Choosing N-representability conditions beyond P, Q and G: two C–C π bonds and one C–H σ bond of the molecule C#C[As](N)N

The molecule C₂H₅AsN₂ (SMILES C#C[As](N)N, with its heavy atoms numbered from the left). Bond lengths in Å: C1–C2 1.20; C1–H6 1.05. We keep 6 electrons in 6 localized RHF/def2-SVP orbitals, and freeze the other 58. Filled in the mean field: 1 = σ(C1–H6), 2 = π(C1–C2), 3 = π′(C1–C2). Empty: 4 = π*(C1–C2), 5 = π*′(C1–C2), 6 = σ*(C1–H6).

H = Σ h_pq E_pq + ½ Σ (pq|rs)(E_pq E_rs − δ_qr E_ps), where E_pq = a_p†a_q + b_p†b_q, and a and b annihilate up and down electrons. Our bounds are for this finite model, defined by these rounded integrals, with h_pq = h_qp, (pq|rs) = (qp|rs) = (rs|pq) and all others zero. All energies are in millihartree.
h11 = −2904, h22 = −2450, h33 = −2457, h44 = −2187, h55 = −2172, h66 = −1915, h13 = 2, h15 = 1, h16 = −307, h24 = −213, h35 = −212, h36 = 3, h46 = −2, h56 = −5
(11|11) = 712, (11|22) = 368, (11|33) = 372, (11|44) = 414, (11|55) = 409, (11|66) = 666, (22|22) = 471, (22|33) = 434, (22|44) = 482, (22|55) = 446, (22|66) = 358, (33|33) = 473, (33|44) = 448, (33|55) = 482, (33|66) = 362, (44|44) = 521, (44|55) = 478, (44|66) = 401, (55|55) = 518, (55|66) = 396, (66|66) = 683
(12|12) = 18, (13|13) = 19, (14|14) = 34, (15|15) = 33, (16|16) = 155, (23|23) = 19, (24|24) = 134, (25|25) = 14, (26|26) = 12, (34|34) = 14, (35|35) = 134, (36|36) = 12, (45|45) = 21, (46|46) = 23, (56|56) = 22
(11|13) = −1, (11|15) = −1, (11|16) = 19, (11|24) = 123, (11|35) = 123, (11|36) = 1, (22|16) = 78, (22|24) = −6, (22|35) = −5, (22|36) = −1, (22|56) = −1, (33|16) = 79, (33|24) = −2, (33|35) = −2, (33|36) = −1, (44|16) = 93, (44|24) = −1, (44|36) = −1, (44|56) = −1, (55|16) = 92, (55|24) = −4, (55|35) = −5, (55|36) = −1, (55|56) = −1, (66|12) = −1, (66|13) = −1, (66|15) = −1, (66|16) = −11, (66|24) = 118, (66|35) = 119, (66|36) = 1
(12|14) = 23, (12|26) = 13, (12|46) = 17, (13|15) = 24, (13|16) = 1, (13|36) = 13, (13|56) = 18, (14|26) = 17, (14|46) = 25, (15|36) = 17, (15|56) = 24, (16|24) = 35, (16|35) = 35, (16|36) = −1, (23|25) = −1, (23|45) = 17, (24|35) = 107, (25|34) = 14, (26|46) = 16, (36|56) = 16

How cheaply can we bound the energy E of the lowest singlet to within 2? The variational 2-RDM (two-electron reduced density matrix) lower bound, or bootstrap, is a semidefinite program. Its unknowns are the one- and two-body moments (expectation values), and it minimizes ⟨H⟩ under conditions that the true state meets. The moments that it finds, the minimizer, need not be those of any state. They can be taken real, and averaged over spin rotations. We start with the sum rules ⟨N⟩ = 6, ⟨E_pq N⟩ = 6⟨E_pq⟩ and ⟨S²⟩ = 0, and with ⟨O†O⟩ ≥ 0 for every O that removes two electrons (the P condition), adds two (Q) or moves one (G). At each step we try further conditions, going on to larger ones, up to a limit, if none gains much. We shortlist them by their results, and from that list keep the cheapest that meets the target, or else the cheapest that gains at least half as much as the best.

For orbital 1, say, α1 = a1†a1, β1 = b1†b1, α1′ = 1 − α1, n1 = E11, m1 = 2 − n1, S1 is its spin, and z1, s1 and d1 project on zero, single and double occupation. A configuration lists the number of electrons in each orbital. The upper bound comes from a truncated configuration-interaction (CI) trial state, here CI with a fixed number of electrons in each group of orbitals (2 in {1,6}, 2 in {2,4}, 2 in {3,5}), at −9462.96. Its main configurations, with their weights rounded down, are 222000 93.6%, 211110 2.0%, 220020 1.6%, 202200 1.6%, 022002 0.61%, 121011 0.14%. We build several such states with the help of full CI, which is affordable here, and pick one with a small error. Full CI also guides the search, by showing how much is left to gain. Numbers are computed in floating point unless they are called proved. Proved bounds are rounded outwards. Unproved energies and gains can be off by 1 in their last digit, as we round them so that they add up. Working uses the printed numbers, an expectation value given without working uses the unrounded moments, and a 0 may be a small number rounded.

Step 1. P, Q and G give −9470.50, which leaves a gap of 7.54. We show a few of the moments, rounded, in units of 10⁻⁴. We mostly pick ones that differ a lot from the trial state's, or that a test below depends on.
moment | meaning | trial state | minimizer
z1 | σ(C1–H6) empty | 66 | 98
m1m2 | holes in σ(C1–H6) times holes in π(C1–C2) | 25 | 123
m1n4 | holes in σ(C1–H6) times electrons in π*(C1–C2) | 25 | 129
m1n5 | holes in σ(C1–H6) times electrons in π*′(C1–C2) | 25 | 123
E61² | a pair from σ(C1–H6) to σ*(C1–H6) | −1615 | −1806
E31E65 | electrons from σ(C1–H6) to π′(C1–C2) and from π*′(C1–C2) to σ*(C1–H6) | −206 | −291
E42E53 | electrons from π(C1–C2) to π*(C1–C2) and from π′(C1–C2) to π*′(C1–C2) | −2701 | −3048
Against the trial state, the minimizer changes the terms of H that move no electrons by +9.4. Among the others, it saves most on moving two electrons from π(C1–C2) and π′(C1–C2) to π*(C1–C2) and π*′(C1–C2) (−7.1), then a pair from σ(C1–H6) to σ*(C1–H6) (−3.0).
With K = n4 + n5 + n6 electrons excited, ⟨K(K − 1)⟩/⟨K⟩ would be 1 for double excitations alone. It is 1.12 in the trial state and 1.36 in the minimizer, whose excitations come in larger bunches.

To find the numbered tests, we scan thousands of simple inequalities at the minimizer, and pick a few that it breaks, favouring short ones with a large estimated gain. For contrast, we sometimes add one that it meets.

Erdahl's T2 condition is ⟨O†O + OO†⟩ ≥ 0 for any sum O of products of a creator followed by two annihilators. The three-body terms cancel.
(1) This tests the amplitude for moving two electrons from σ(C1–H6) and π*′(C1–C2) to π′(C1–C2) and σ*(C1–H6) with the T2 operators u = b1†a1a6, v = b2†a1a4 and w = b3†a1a5, writing (u,v) for ⟨u†v + vu†⟩.
(u,u) = ⟨α1β1′α6 + α1′β1α6′⟩ = ⟨½ m1 − z1 + ⅔ S1·S6⟩ = ½(198) − 98 + ⅔(0) = 1
(v,v) = ⟨α1β2′α4 + α1′β2α4′⟩ = ⟨½ m1 − ¼ m1m2 − ¼ m1n4 + ¼ m2n4 + ⅓ S1·S2 + ⅓ S1·S4 + ⅓ S2·S4⟩ = ½(198) − ¼(123) − ¼(129) + ¼(1045) + ⅓(−11) + ⅓(10) + ⅓(−150) ≈ 247
(w,w) = ⟨α1β3′α5 + α1′β3α5′⟩ = ⟨½ m1 − ¼ m1m3 − ¼ m1n5 + ¼ m3n5 + ⅓ S1·S3 + ⅓ S1·S5 + ⅓ S3·S5⟩ = ½(198) − ¼(121) − ¼(123) + ¼(1050) + ⅓(−9) + ⅓(9) + ⅓(−150) = 250.5
(u,v) = ⟨−a6†b2†b1a4⟩ = ⟨−⅓ E21E64 − ⅙ E61E24⟩ = −⅓(−288) − ⅙(182) ≈ 66
(u,w) = ⟨−a6†b3†b1a5⟩ = ⟨−⅓ E31E65 − ⅙ E61E35⟩ = −⅓(−291) − ⅙(181) ≈ 67
(v,w) = ⟨−a5†b2†b3a4⟩ = ⟨−⅓ E23E54 − ⅙ E53E24⟩ = −⅓(−663) − ⅙(816) = 85
For O = 6u − v − w, (O,O) = 36(1) + 247 + 250.5 − 12(66) − 12(67) + 2(85) = −892.5, which is impossible. The trial state gives 92.

(2) W = 3 S1·S2 + 2 S1·S3 vanishes unless σ(C1–H6) has an unpaired electron. If only orbital 2 has one too, W ≥ −9/4, and if only 3 has, W ≥ −3/2. If both have, W is 5/4 in the quartet and −5/4 ± ½√7 in the doublets. So, rounding down, W ≥ −(21/8) s1.
⟨(21/8) s1 + 3 S1·S2 + 2 S1·S3⟩ = (21/8)(3) + 3(−11) + 2(−9) ≈ −43, which is impossible. The trial state gives 23.7. Mixing in 43/66.7 ≈ 64% of the trial state would repair it, so alone it can close at most that much of the gap.

T1 is like T2, but for products of three annihilators. Braces limit O to some orbitals. Three sets in braces give the orbitals for each of O's three factors. Doublet or quartet limits O to that spin. We can ask that a few orbitals have a positive reduced density matrix, with only the electron numbers and spins that the other orbitals can complete. Its higher moments are new unknowns, shared with any other condition on those orbitals.
A condition's cost is its number of Lagrange multipliers: one for an equation or inequality, and r(r + 1)/2 for each spin block with r rows, which makes 2034 for P, Q and G. Its least eigenvalue is that of its matrix at the current minimizer, in the moments' units, with a row for each distinct product of operators. Its gain is the rise in the bound when we add it and solve again. A density matrix has a row for each allowed state. Higher moments are chosen to make the least eigenvalue as large as possible, even where kept conditions share them.
To search for good orbitals for a type of condition, we estimate the gains of many choices, solve with up to three of the most promising, and list the best. Other candidates may just take the orbitals of a numbered test. In all we solve with 16 conditions, and list 9.
condition | cost | least eigenvalue | gain
(2) alone | 1 | – | 0.10
(1) alone | 1 | – | 1.51
T1 on {1,4,6} | 37 | −17 | 0.27
T2 on {1,4} | 39 | −12 | 0.03
density matrix of {1,2,3} | 105 | −0.54 | 0.11
T2 on {1,2,3}†{1}{4,5,6} | 216 | −23 | 1.59
density matrices of all pairs | 225 | −4.4 | 0.22
quartet T2 on {1,3,5,6} | 300 | −24 | 1.35
T1 on {1,2}{4,6}{1,2,4,5,6} | 336 | −29 | 1.54
We keep (1) alone, and the gap falls to 6.03.

Step 2.
moment | meaning | trial state | minimizer
d4 | π*(C1–C2) doubly occupied | 179 | 230
m1m3 | holes in σ(C1–H6) times holes in π′(C1–C2) | 25 | 145
m1n4 | holes in σ(C1–H6) times electrons in π*(C1–C2) | 25 | 151
m1n6 | holes in σ(C1–H6) times electrons in σ*(C1–H6) | 293 | 342
E42E53 | electrons from π(C1–C2) to π*(C1–C2) and from π′(C1–C2) to π*′(C1–C2) | −2701 | −2977
⟨K(K − 1)⟩/⟨K⟩ is 1.41, against 1.12 in the trial state.

(3) X = m1 − n6, or 2 less the electrons in σ(C1–H6) and σ*(C1–H6), takes integer values, so X² ≥ X.
⟨X⟩ = ⟨m1 − n6⟩ = 190 − 173 = 17
⟨X²⟩ = ⟨m1 + n6 + 2 z1 + 2 d6 − 2 m1n6⟩ = 190 + 173 + 2(80) + 2(84) − 2(342) = 7
⟨½X(X − 1)⟩ = ½(7) − ½(17) = −5, which is impossible. The trial state gives 0.

(4) An orbital that is empty or doubly occupied acts as a spin ½ (Anderson's pseudospin), which adding a pair flips. W = ¼[(n1 − 1)(n3 − 1) + (E13² + E31²)] is a product of the pseudospins of σ(C1–H6) and π′(C1–C2). It is ¼ or −¾ if neither is singly occupied, and otherwise 0. So W ≤ ¼(1 − s3).
⟨¼(1 − s3) − W⟩ = ⟨¼ m1 + ½ z3 − ¼ m1m3 − ½ E31²⟩ = ¼(190) + ½(196) − ¼(145) − ½(91) ≈ 64, so it holds. The trial state gives 124.

(5) The spin of π*(C1–C2) can't pair fully with π(C1–C2) and π*′(C1–C2) at once. They have spin j ≤ 1, and its product with a spin ½ is at least −(j + 1)/2. So S4·(S2 + S5) ≥ −s4.
⟨s4 + S2·S4 + S4·S5⟩ = 187 + (−138) + (−80) = −31, which is impossible. The trial state gives 20. So alone it can close at most 31/51 ≈ 61% of the gap.

Occupation probabilities are only the diagonal of a density matrix: each pattern of up and down electrons on the orbitals gets a nonnegative probability.
We solve with 19 conditions, and list 11.
condition | cost | least eigenvalue | gain
(5) alone | 1 | – | 0.03
(3) alone | 1 | – | 0.06
density matrix of {1,6} | 15 | −1.4 | 0.13
density matrix of {1,3} | 15 | −0.54 | 0.00
occupation probabilities of {2,3,5} | 36 | −0.87 | 0.04
(5) for every choice of orbitals | 60 | – | 0.05
density matrix of {2,4,5} | 105 | −2.5 | 0.18
T1 on {1,2}{1,4,6}{2,4,6} | 181 | −29 | 0.79
T2 on {1,2,3}†{1}{4,5,6} | 216 | −18 | 0.08
T1 on {1,4,5,6} | 220 | −24 | 1.21
quartet T2 on {1,3,5,6} | 300 | −22 | 0.33
The last addition has cut the gain of T2 on {1,2,3}†{1}{4,5,6} from 1.59 to 0.08. We keep T1 on {1,2}{1,4,6}{2,4,6}, and the gap falls to 5.24.

Step 3.
moment | meaning | trial state | minimizer
d5 | π*′(C1–C2) doubly occupied | 179 | 212
n5 | electrons in π*′(C1–C2) | 577 | 652
m1n5 | holes in σ(C1–H6) times electrons in π*′(C1–C2) | 25 | 113
S2·S5 | spin correlation of π(C1–C2) and π*′(C1–C2) | 45 | 65
E42E53 | electrons from π(C1–C2) to π*(C1–C2) and from π′(C1–C2) to π*′(C1–C2) | −2701 | −2940

(6) The spin of π(C1–C2) can couple to π*′(C1–C2) only while that holds one electron, and S2·S5 is −¾ in a singlet and ¼ in a triplet. So S2·S5 ≤ ¼ s5.
⟨¼ s5 − S2·S5⟩ = ¼(227) − 65 = −8.25, which is impossible. The trial state gives 9.5. So alone it can close at most 8.25/17.75 ≈ 46% of the gap.

We solve with 27 conditions, and list 12.
condition | cost | least eigenvalue | gain
(6) alone | 1 | – | 0.02
density matrix of {2,5} | 15 | −4.2 | 0.02
occupation probabilities of {1,3,6} | 36 | −0.08 | 0.00
T2 on {4,6} | 39 | −0.32 | 0.00
quartet T2 on {2,3,5} | 45 | −12 | 0.05
density matrix of {1,3,6} | 105 | −0.61 | 0.34
T1 on {1,4,5,6} | 220 | −9.3 | 0.54
T1 on {1,3,5,6} | 220 | −18 | 0.68
T1 on {1,3}{5,6}{1,3,4,5} | 289 | −16 | 0.64
density matrices of {1,3,6}, {1,5,6}, {2,3,5} and {2,4,5} | 420 | −1.7 | 0.44
T2 on {3,5,6}†{5,6}{1,3,6} | 681 | −14 | 0.27
T1 on {1,3,4,5,6} | 875 | −18 | 1.00
We keep T1 on {1,3,5,6}, and the gap falls to 4.56.

Step 4.
moment | meaning | trial state | minimizer
n4 | electrons in π*(C1–C2) | 576 | 643
n5 | electrons in π*′(C1–C2) | 577 | 644
S2·S3 | spin correlation of π(C1–C2) and π′(C1–C2) | −70 | −93
E42E53 | electrons from π(C1–C2) to π*(C1–C2) and from π′(C1–C2) to π*′(C1–C2) | −2701 | −2919
E53E24 | electrons from π′(C1–C2) to π*′(C1–C2) and from π*(C1–C2) to π(C1–C2) | 697 | 789
Against the trial state, the minimizer changes the terms of H that move no electrons by +6.4. Among the others, it saves most on moving two electrons from π(C1–C2) and π′(C1–C2) to π*(C1–C2) and π*′(C1–C2) (−4.8), then a pair from π(C1–C2) to π*(C1–C2) (−1.6), then a pair from π′(C1–C2) to π*′(C1–C2) (−1.6).

(7) This tests the amplitude for moving two electrons from π′(C1–C2) and π*(C1–C2) to π(C1–C2) and π*′(C1–C2) with the T2 operators u = b1†a1a2, v = b3†a2a3 and w = b5†a3a4.
(u,u) = ⟨α1β1′α2 + α1′β1α2′⟩ = ⟨½ m1 − z1 + ⅔ S1·S2⟩ = ½(182) − 76 + ⅔(−16) ≈ 4.3
(v,v) = ⟨α2α3β3′ + α2′α3′β3⟩ = ⟨½ m3 − z3 + ⅔ S2·S3⟩ = ½(634) − 195 + ⅔(−93) = 60
(w,w) = ⟨α3α4β5′ + α3′α4′β5⟩ = ⟨½ n4 − ¼ m3n4 + ¼ m3n5 − ¼ n4n5 + ⅓ S3·S4 + ⅓ S3·S5 + ⅓ S4·S5⟩ = ½(643) − ¼(284) + ¼(1023) − ¼(282) + ⅓(63) + ⅓(−140) + ⅓(−92) ≈ 379
(u,v) = ⟨a1†b3†b1a3⟩ = ⟨−⅔ S1·S3⟩ = −⅔(−16) ≈ 10.7
(u,w) = 0
(v,w) = ⟨a2†b5†b3a4⟩ = ⟨⅙ E23E54 + ⅓ E53E24⟩ = ⅙(−684) + ⅓(789) = 149
For O = 5u − 5v + 2w, (O,O) = 25(4.3) + 25(60) + 4(379) − 50(10.7) + 20(0) − 20(149) = −391.5, which is impossible. The trial state gives 45.

We solve with 11 conditions, and list 6.
condition | cost | least eigenvalue | gain
T1 on {2,3}{4,5}{2,3,4,5} | 146 | −8.3 | 0.23
T1 on {1,4,5,6} | 220 | −3.5 | 0.16
T2 on {1,3,5}†{1,3}{2,4} | 378 | −7.0 | 0.33
T2 on {2,3,4} | 423 | −7.7 | 0.04
density matrix of {2,3,4,5} | 860 | −0.56 | 1.16
T1 on {1,3,4,5,6} | 875 | −8.7 | 0.32
We keep the density matrix of {2,3,4,5}, and the gap falls to 3.40.

Step 5. The unit is now 10⁻⁵.
moment | meaning | trial state | minimizer
d4 | π*(C1–C2) doubly occupied | 1789 | 1878
S1·S5 | spin correlation of σ(C1–H6) and π*′(C1–C2) | 5 | 61
S3·S6 | spin correlation of π′(C1–C2) and σ*(C1–H6) | 5 | 63
S4·S5 | spin correlation of π*(C1–C2) and π*′(C1–C2) | −697 | −816
E42E53 | electrons from π(C1–C2) to π*(C1–C2) and from π′(C1–C2) to π*′(C1–C2) | −27011 | −27681

(8) This tests the amplitude for moving two electrons from π′(C1–C2) and π*(C1–C2) to π(C1–C2) and π*′(C1–C2) with the T2 operators u = b6†a5a6, v = b4†a4a5, w = b2†a3a4 and x = b3†a2a4.
(u,u) = ⟨α5α6β6′ + α5′α6′β6⟩ = ⟨½ n6 − d6 + ⅔ S5·S6⟩ = 70
(v,v) = ⟨α4β4′α5 + α4′β4α5′⟩ = ⟨½ n4 − d4 + ⅔ S4·S5⟩ = 615
(w,w) = ⟨β2′α3α4 + β2α3′α4′⟩ = ⟨½ m3 − ¼ m2m3 + ¼ m2n4 − ¼ m3n4 + ⅓ S2·S3 + ⅓ S2·S4 + ⅓ S3·S4⟩ = 3491
(x,x) = ⟨α2β3′α4 + α2′β3α4′⟩ = ⟨½ m2 − ¼ m2m3 − ¼ m2n4 + ¼ m3n4 + ⅓ S2·S3 + ⅓ S2·S4 + ⅓ S3·S4⟩ = 75
(u,v) = ⟨a4†b6†b4a6⟩ = ⟨−⅔ S4·S6⟩ = 104
(u,w) = 0
(u,x) = 0
(v,w) = ⟨a5†b2†b4a3⟩ = ⟨⅙ E23E54 + ⅓ E53E24⟩ = 1367
(v,x) = ⟨a5†b3†b4a2⟩ = ⟨⅙ E32E54 + ⅓ E52E34⟩ = −151
(w,x) = ⟨−a3†b3†b2a2⟩ = ⟨−½ E32²⟩ = −375
For O = 9u − 8v + 3w − x, (O,O) = 81(70) + 64(615) + 9(3491) + 75 − 144(104) + 54(0) − 18(0) − 48(1367) + 16(−151) − 6(−375) = −4234, which is impossible. The trial state gives 1469. So alone it can close at most 4234/5703 ≈ 74% of the gap.

T2′ extends T2 by letting each of its two squares add its own single annihilators, on any of the same orbitals, to O. Three-positivity is ⟨O†O⟩ ≥ 0 for every O with terms of degree one and three, with the three-body moments as new unknowns.
We solve with 29 conditions, and list 12. From a long list like this one we also drop some at random, but never the best of all.
condition | cost | least eigenvalue | gain
(8) alone | 1 | – | 0.09
(8) with any coefficients | 10 | −28 | 0.09
T1 on {6}{1,3,4,5}{1,3,4,5} | 157 | −29 | 0.17
density matrices of all pairs | 225 | 3.8 | 0.00
T2 on {1,3,5}†{1,3}{2,4} | 378 | −27 | 0.08
T2 on {1,2,3} | 423 | 53 | 0.00
quartet T2 on {4,5,6}†{1,3,4,5,6}{2,3,4,5,6} | 1035 | −33 | 0.28
quartet T2 on {1,3,4,5,6}†{1,3,5,6}{2,3,5,6} | 1275 | −29 | 0.16
density matrices of {1,2,3,6} and {1,4,5,6} | 1720 | −1.0 | 0.30
all of T1 | 2695 | −118 | 0.60
T2′ on {1,3,4,5,6} | 10455 | −88 | 0.37
three-positivity on {1,3,4,5,6} | 21330 | −57 | 0.62
We keep all of T1, and the gap falls to 2.80.

Step 6. The unit is now 10⁻⁴.
moment | meaning | trial state | minimizer
m1 | holes in σ(C1–H6) | 162 | 179
S1·S6 | spin correlation of σ(C1–H6) and σ*(C1–H6) | −2 | −7
S2·S3 | spin correlation of π(C1–C2) and π′(C1–C2) | −70 | −76
E41² | a pair from σ(C1–H6) to π*(C1–C2) | 0 | −339
E42E53 | electrons from π(C1–C2) to π*(C1–C2) and from π′(C1–C2) to π*′(C1–C2) | −2701 | −2790

We solve with 8 conditions, and list 4.
condition | cost | least eigenvalue | gain
occupation probabilities of {1,2,3} | 36 | 0.15 | 0.00
density matrix of {3,4,5,6} | 860 | −0.04 | 0.20
three-positivity on {3,4,5,6} | 5732 | −0.16 | 0.00
three-positivity on {1,3,4,5,6} | 21330 | −1.4 | 0.23
We keep the density matrix of {3,4,5,6}, and the gap falls to 2.60.

Step 7.
moment | meaning | trial state | minimizer
z1 | σ(C1–H6) empty | 66 | 71
m1n4 | holes in σ(C1–H6) times electrons in π*(C1–C2) | 25 | 44
S1·S6 | spin correlation of σ(C1–H6) and σ*(C1–H6) | −2 | −7
E41² | a pair from σ(C1–H6) to π*(C1–C2) | 0 | −370
E52E43 | electrons from π(C1–C2) to π*′(C1–C2) and from π′(C1–C2) to π*(C1–C2) | 482 | 573
Against the trial state, the minimizer changes the terms of H that move no electrons by +2.32. Among the others, it saves most on moving two electrons from π(C1–C2) and π′(C1–C2) to π*(C1–C2) and π*′(C1–C2) (−1.63), then a pair from σ(C1–H6) to π*(C1–C2) (−1.26), then a pair from σ(C1–H6) to π*′(C1–C2) (−1.13).

(9) This tests the amplitude for moving two electrons from σ(C1–H6) and π*(C1–C2) to π(C1–C2) and σ*(C1–H6) with the T2 operators u = b1†a1a6, v = b2†a1a4 and w = b3†a1a5.
(u,u) = ⟨α1β1′α6 + α1′β1α6′⟩ = ⟨½ m1 − z1 + ⅔ S1·S6⟩ = 12
(v,v) = ⟨α1β2′α4 + α1′β2α4′⟩ = ⟨½ m1 − ¼ m1m2 − ¼ m1n4 + ¼ m2n4 + ⅓ S1·S2 + ⅓ S1·S4 + ⅓ S2·S4⟩ = 252
(w,w) = ⟨α1β3′α5 + α1′β3α5′⟩ = ⟨½ m1 − ¼ m1m3 − ¼ m1n5 + ¼ m3n5 + ⅓ S1·S3 + ⅓ S1·S5 + ⅓ S3·S5⟩ = 252
(u,v) = ⟨−a6†b2†b1a4⟩ = ⟨−⅓ E21E64 − ⅙ E61E24⟩ = 45
(u,w) = ⟨−a6†b3†b1a5⟩ = ⟨−⅓ E31E65 − ⅙ E61E35⟩ = 45
(v,w) = ⟨−a5†b2†b3a4⟩ = ⟨−⅓ E23E54 − ⅙ E53E24⟩ = 72
For O = 7u − v − w, (O,O) = 49(12) + 252 + 252 − 14(45) − 14(45) + 2(72) = −24, which is impossible. The trial state gives 94.

We solve with 5 conditions, and list 4.
condition | cost | least eigenvalue | gain
(9) with any coefficients | 6 | −0.50 | 0.02
T2 on {1,2,3}†{1}{4,5,6} | 216 | −0.51 | 0.02
density matrix of {1,3,5,6} | 860 | −0.08 | 0.18
three-positivity on {1,3,4,5,6} | 21330 | −1.4 | 0.27
We keep the density matrix of {1,3,5,6}, and the gap falls to 2.42.

Step 8.
moment | meaning | trial state | minimizer
m1 | holes in σ(C1–H6) | 162 | 177
m1n4 | holes in σ(C1–H6) times electrons in π*(C1–C2) | 25 | 45
S1·S6 | spin correlation of σ(C1–H6) and σ*(C1–H6) | −2 | −6
E41² | a pair from σ(C1–H6) to π*(C1–C2) | 0 | −347
E52E43 | electrons from π(C1–C2) to π*′(C1–C2) and from π′(C1–C2) to π*(C1–C2) | 482 | 588

condition | cost | least eigenvalue | gain
quartet T2 on {1,2,3,4,5}†{1,3,4,5,6}{2,3,4,5,6} | 2850 | −1.0 | 0.05
three-positivity on {1,3,4,5,6} | 21330 | −0.57 | 0.17
We keep three-positivity on {1,3,4,5,6}, and the gap falls to 2.25.

We stop here, as the conditions have grown too costly.

These eight additions cost 27007, and fall short of the target. Leaving out each addition in turn would lose 0.00, 0.00, 0.00, 0.87, 0.21, 0.30, 0.08 and 0.17. For comparison, P, Q and G would leave 3.41 with all of T1 at a cost of 2695, or 2.08 with all of T2′ at a cost of 30201.

For the conditions that we kept, the Lagrange multipliers write H as a constant plus terms with nonnegative expectation values (a sum-of-squares certificate, too long to print). Rounding them and the trial state, checking in exact arithmetic and rounding the result outwards proves −9465.22 ≤ E ≤ −9462.96.
Evaluating the certificate in the trial state shows where the remaining gap is, rounded so as to add up: 0.09 in P, 0.11 in Q, 0.20 in G, 0.35 in the density matrix of {2,3,4,5}, 0.48 in all of T1, 0.03 in the density matrix of {3,4,5,6}, 0.14 in the density matrix of {1,3,5,6} and 0.85 in three-positivity on {1,3,4,5,6}. The other conditions have under 0.01 each. Full CI gives −9464.46, so 1.50 of the gap is the trial state's own error.